A Jastrow factor for the transverse-field Ising model on an infinite decorated chain of four sites per cell

Each site has a spin ½ with Pauli matrices X, Y, Z, and a string is a product of these. H is the sum of h over all shifts of the site numbers by multiples of 4. Enclose the ground-state energy per cell, e₀, for
  (a) h = −Z₁Z₂ − Z₁Z₄ − Z₂Z₃ − Z₄Z₆ − 2X₁ − 2X₂ − 2X₃ − 2X₄
  (b) h = −2Z₁Z₂ − 2Z₁Z₄ − 3Z₂Z₃ − Z₄Z₆ − X₁ − 2X₂ − 3X₃ − 3X₄

Bounds are rounded outwards (lower ones down, upper ones up). Percentages come from the rounded numbers as printed.

(a) Call a bond broken if its ZZ term is positive, and let ψ be the product of a factor x for each broken bond. No off-diagonal element of H is positive, so the least value of Hψ/ψ is a lower bound (Barta). Flipping a spin multiplies ψ by x for each of its bonds that breaks, and by 1/x for each that heals. Divide the size of each ZZ coupling into shares for its first and second site. Then Hψ/ψ is a sum over sites of a field term, the coefficient of X times those factors, and a bond term, the shares of the broken bonds minus those of the others. Each site can be minimized separately. Take
bond | x | shares of its two sites
1–2 | 4/5 | 1/2, 1/2
1–4 | 3/4 | 1/2, 1/2
2–3 | 3/4 | 1/2, 1/2
4–6 | 4/5 | 1/2, 1/2
Each line names a site's bonds, up to shifts, and gives its field term plus its bond term for every pattern, in binary order with 1 for broken (00, 01, 10, 11 for two bonds):
  site 1 (1–2, 1–4), x = (4/5, 3/4), shares (1/2, 1/2): −6/5 − 1, −32/15, −15/8, −10/3 + 1; least −7/3
  site 2 (4–6, 1–2, 2–3), x = (4/5, 4/5, 3/4), shares (1/2, 1/2, 1/2): −24/25 − 3/2, −128/75 − 1/2, −3/2 − 1/2, −8/3 + 1/2, −3/2 − 1/2, −8/3 + 1/2, −75/32 + 1/2, −25/6 + 3/2; least −8/3
  site 3 (2–3), x = (3/4), shares (1/2): −3/2 − 1/2, −8/3 + 1/2; least −13/6
  site 4 (1–4, 4–6), x = (3/4, 4/5), shares (1/2, 1/2): −6/5 − 1, −15/8, −32/15, −10/3 + 1; least −7/3
So e₀ ≥ −7/3 − 8/3 − 13/6 − 7/3 = −19/2 = −9.5.

For an upper bound, start from the state with X₁ = X₂ = X₃ = X₄ = 1, repeated every four sites. With c = cos θ and s = sin θ, U = exp(iθG/2) has U†PU = cP + i·sPG if P anticommutes with G. Apply U, with all its repeats, in turn for
  G = Z₂Y₃, c₁ = 24/25, s₁ = 7/25
  G = Y₁Z₂, c₂ = 24/25, s₂ = 7/25
  G = Y₄Z₆, c₃ = 24/25, s₃ = 7/25
Only products of the fixed strings have nonzero means in the starting state, so ⟨Z₁Z₂⟩ = s₂ = 7/25, ⟨Z₁Z₄⟩ = 0, ⟨Z₂Z₃⟩ = s₁ = 7/25, ⟨Z₄Z₆⟩ = s₃ = 7/25, ⟨X₁⟩ = c₂ = 24/25, ⟨X₂⟩ = c₁c₂c₃ = 13824/15625, ⟨X₃⟩ = c₁ = 24/25, ⟨X₄⟩ = c₃ = 24/25. This gives ⟨h⟩ = −7/25 − 7/25 − 7/25 − 2·(24/25) − 2·(13824/15625) − 2·(24/25) − 2·(24/25) ≤ −8.3694.

Hence −9.5 ≤ e₀ ≤ −8.3694, a gap of 14% of the trial energy's depth below the spectrum's mean (at 0). A ring of 12 sites gives −8.513 (uncertified).

(b) Take
bond | x | shares of its two sites
1–2 | 3/4 | 1/2, 3/2
1–4 | 3/5 | 1/2, 3/2
2–3 | 1/2 | 3/4, 9/4
4–6 | 7/8 | 1/2, 1/2
The site terms are
  site 1 (1–2, 1–4), x = (3/4, 3/5), shares (1/2, 1/2): −9/20 − 1, −5/4, −4/5, −20/9 + 1; least −29/20
  site 2 (4–6, 1–2, 2–3), x = (7/8, 3/4, 1/2), shares (1/2, 3/2, 3/4): −21/32 − 11/4, −21/8 − 5/4, −7/6 + 1/4, −14/3 + 7/4, −6/7 − 7/4, −24/7 − 1/4, −32/21 + 5/4, −128/21 + 11/4; least −31/8
  site 3 (2–3), x = (1/2), shares (9/4): −3/2 − 9/4, −6 + 9/4; least −15/4
  site 4 (1–4, 4–6), x = (3/5, 7/8), shares (3/2, 1/2): −63/40 − 2, −72/35 − 1, −35/8 + 1, −40/7 + 2; least −26/7
So e₀ ≥ −29/20 − 31/8 − 15/4 − 26/7 = −3581/280 ≥ −12.7893.

For an upper bound, take these blocks side by side (unnormalized, with Z = 1 on ↑), repeated every four sites:
  7|↑↑⟩ + 3|↑↓⟩ + |↓↑⟩ + |↓↓⟩ on sites 1 and 4, with ⟨X₁⟩ = 1/3, ⟨Z₁⟩ = 14/15, ⟨X₄⟩ = 11/15, ⟨Z₄⟩ = ⟨Z₁Z₄⟩ = 2/3
  5|↑↑⟩ + 2|↑↓⟩ + |↓↑⟩ + |↓↓⟩ on sites 2 and 3, with ⟨X₂⟩ = 14/31, ⟨Z₂⟩ = 27/31, ⟨X₃⟩ = 22/31, ⟨Z₂Z₃⟩ = 21/31
A term's mean is the product of its parts' means in the blocks. This gives ⟨h⟩ = −2·(14/15)·(27/31) − 2·(2/3) − 3·(21/31) − (2/3)·(27/31) − 1/3 − 2·(14/31) − 3·(22/31) − 3·(11/15) = −5179/465 ≤ −11.1376.

Hence −12.7893 ≤ e₀ ≤ −11.1376, a gap of 15% of the trial energy's depth below the spectrum's mean (at 0). A ring of 12 sites gives −11.262.